A Delsarte–Yudin test of the axes through the 2-element subsets of 15 objects as a ground state of −r on ℝP¹³

N = 105 undirected axes in ℝ¹⁴ act as classical particles. Two at an angle θ have the distance r = sin θ. The energy E sums −r over all 5460 pairs, and E₀ is its minimum. The candidate is the axes through the vectors in ℝ¹⁵ with 2 entries 13 and 13 entries −2, normalized, in the hyperplane of zero sum.

Bounds are rounded outwards (lower ones down, upper ones up). Unlike other decimals, differences from a bound (also as percentages) use its printed value.

Each has squared length 390. Moving j of the positive entries, in C(2, j) C(13, j) ways, lowers the dot product by 225j, so the inner product of the unit vectors is 1 − (15/26)j. For axes these inner products are squared.

With t = cos²θ, a pair has f(t) = −(1 − t)^(1/2). The zonal polynomials of ℝP¹³ are P₁ = (14t − 1)/13, P₂ = (96t² − 32t + 1)/65, P₃ = (528t³ − 360t² + 54t − 1)/221, … Decimals are calculated from unrounded values, and then rounded.
t | partners n | f | P₁ | P₂ | P₃
4/169 | 78 | −0.9880948 | −113/2197 | 1693/371293 | 0.00037753
121/676 | 26 | −0.9060938 | 509/4394 | −9437/371293 | 0.00072236
So E/N = ½ Σ n f = −50.31492. The candidate's structure factors S_k = 1 + Σ n P_k are S₁ = 0, S₂ = 19845/28561, S₃ = 1.0482, so it's a 1-design. Any configuration's S_k are sums of squares, and for h = Σ c_k P_k,
2E/N = 105c₀ − h(1) + Σ n (f − h) + Σ_(k≥1) c_k S_k.
A bound needs h ≤ f and c₁, c₂, … ≥ 0.

Interpolating f at its own 4/169, 4/169, 121/676, 121/676 gives Newton coefficients −0.9880948, 0.5060243, 0.1410344, 0.0821729, and h = −0.9623347 + 0.5118045 P₁ + 0.1208343 P₂ + 0.03439434 P₃. It proves E₀/N ≥ −50.3750, and misses the candidate by (c₂S₂ + c₃S₃)/2 ≈ 0.060.

With S₁ = 0 the 104 partners have the mean t = 1/16, so Jensen's inequality suggests a tangent there. At t = 1/16, f = −0.9682458 and f′ = 0.5163978, so the tangent is h = −0.9636351 + 0.4795122 P₁. The slack f − h = (t − 1/16)² f⁽²⁾(ξ)/2 is nonnegative, like every derivative of f. Hence E₀/N ≥ (105c₀ − h(1))/2 ≈ (105 × (−0.9636351) − (−0.4841229))/2, and
−50.3488 ≤ E₀/N ≤ −50.3149.

These bounds differ by 0.0339, which is 12% of the 0.275 saved over random positions. Of the slack, 23.4% comes from t = 4/169 and 76.6% from t = 121/676. The candidate is not a ground state: numerical descent reaches a verified E/N ≤ −50.3404, which is below the candidate's E/N by 0.0255, or 75% of the gap. So −50.3488 ≤ E₀/N ≤ −50.3404.